The best order of 6 unequal line charges in a linear harmonic trap

6 classical particles move on the x axis: 4 of kind A (charge q = 1, trap energy 0.5x²) and 2 of kind B (charge q = 4, trap energy 2x²). A pair at distance r adds −qq′ ln r. Find the order in the ground state, and enclose its energy E₀.

Bounds, including the cost of other orders, are rounded outwards (lower ones down, upper ones up), and the closest rival's energy down and its slack up. Percentages come from the printed bounds.

Clusters first. Write each trap energy as kx²/2. The k total 12, so Lagrange's identity bounds the trap energy below by Σ_pairs kk′r²/24, and each pair can be minimized alone.
pair | number | energy | best r | minimum
AA | 6 | (1/24)r² − ln r | 3.464 | −0.7425
AB | 8 | (1/6)r² − 4 ln r | 3.464 | −2.9698
BB | 1 | (2/3)r² − 16 ln r | 3.464 | −11.8793
So E₀ ≥ −40.10. The sum of a triple's three such pair energies has the minimum (certified as below) AAA −1.881 (×4), ABA −6.081 (×12), ABB −16.034 (×4). Each pair lies in 4 triples, and dividing the total by 4 gives E₀ ≥ −36.16. The 15 clusters of 4, divided by 6, give −33.08. The 6 clusters of 5, divided by 4, give −30.73.

In a fixed order each pair energy is convex in x′ − x, so it lies above its tangent at trial positions, a constant force qq′/r. The particles then decouple. With G the net force on one from the others, minimizing kx²/2 − Gx gives E ≥ E_trial − Σ (kx − G)²/(2k) for that whole order. Take AABBAA at −3.72, −2.78, −1.16, 1.16, 2.78, 3.72. For each later particle, a row gives the distance, the pair energy and the force on that particle.
A₁ | 0.94, 0.0619, 1.064 | 2.56, −3.76, 1.563 | 4.88, −6.3406, 0.82 | 6.5, −1.8718, 0.154 | 7.44, −2.0069, 0.134
A₂ | 1.62, −1.9297, 2.469 | 3.94, −5.4847, 1.015 | 5.56, −1.7156, 0.18 | 6.5, −1.8718, 0.154
B₃ | 2.32, −13.4651, 6.897 | 3.94, −5.4847, 1.015 | 4.88, −6.3406, 0.82
B₄ | 1.62, −1.9297, 2.469 | 2.56, −3.76, 1.563
A₅ | 0.94, 0.0619, 1.064
particle | G | kx | slack
A₁ | −3.735 | −3.72 | 0.00011
A₂ | −2.754 | −2.78 | 0.00034
B₃ | −4.7 | −4.64 | 0.00045
B₄ | 4.7 | 4.64 | 0.00045
A₅ | 2.754 | 2.78 | 0.00034
A₆ | 3.735 | 3.72 | 0.00011
The rows' pair energies sum to −13.9174 − 11.0018 − 25.2904 − 5.6897 + 0.0619, and the trap adds 26.9492. The minimum for AABBAA is therefore in [−28.8901, −28.8882].

trial for AABBAA | lower | upper | gap/(Σ_pairs qq′)
equal spacing 1.5 from −3.75, matched to the equilibrium | −38 | −25 | 24%
equilibrium rounded to 0.1 | −28.933 | −28.869 | 0.12%
equilibrium rounded to 0.01 | −28.8901 | −28.8882 | 0.0035%
equilibrium rounded to 0.001 | −28.8887084 | −28.8886983 | 1.9×10⁻⁵%
Here Σ_pairs qq′ = 54. Measured from the final upper bound, the cluster bounds leave 21%, 13%, 7.8% and 3.4%.

The closest rival, AAABBA, taken at −3.77, −2.86, −2.05, −0.54, 1.81, 3.63, has the unbalanced forces −0.001, −0.01, 0.005, 0.004, −0.02, −0.008, so it can't go below its energy less its slack, −28.751 − 0.001 = −28.752. Certifying all 9 orders (up to reflection) at their equilibria, in interval arithmetic, took 0.02 s.
rank | order | spacings | E, at least
1 | AABBAA | 0.95, 1.61, 2.33, 1.61, 0.95 | −28.8887013
2 | AAABBA | 0.91, 0.81, 1.51, 2.35, 1.82 | −28.752
3 | AABABA | 0.95, 1.60, 1.50, 1.52, 1.81 | −28.723
4 | ABAABA | 1.80, 1.47, 0.74, 1.47, 1.80 | −28.487
5 | AAABAB | 0.91, 0.81, 1.50, 1.50, 1.57 | −28.358
6 | AAAABB | 0.89, 0.78, 0.75, 1.45, 2.41 | −28.283
7 | AABAAB | 0.94, 1.59, 1.45, 0.75, 1.52 | −28.260
8 | ABAAAB | 1.80, 1.45, 0.71, 0.72, 1.50 | −27.998
9 | BAAAAB | 1.49, 0.71, 0.68, 0.71, 1.49 | −27.50
The first equilibrium's energy is at most −28.8887012. So −28.8887013 ≤ E₀ ≤ −28.8887012, and the ground state is AABBAA. Any inequivalent order costs at least 0.13 more, about 0.24% of Σ_pairs qq′.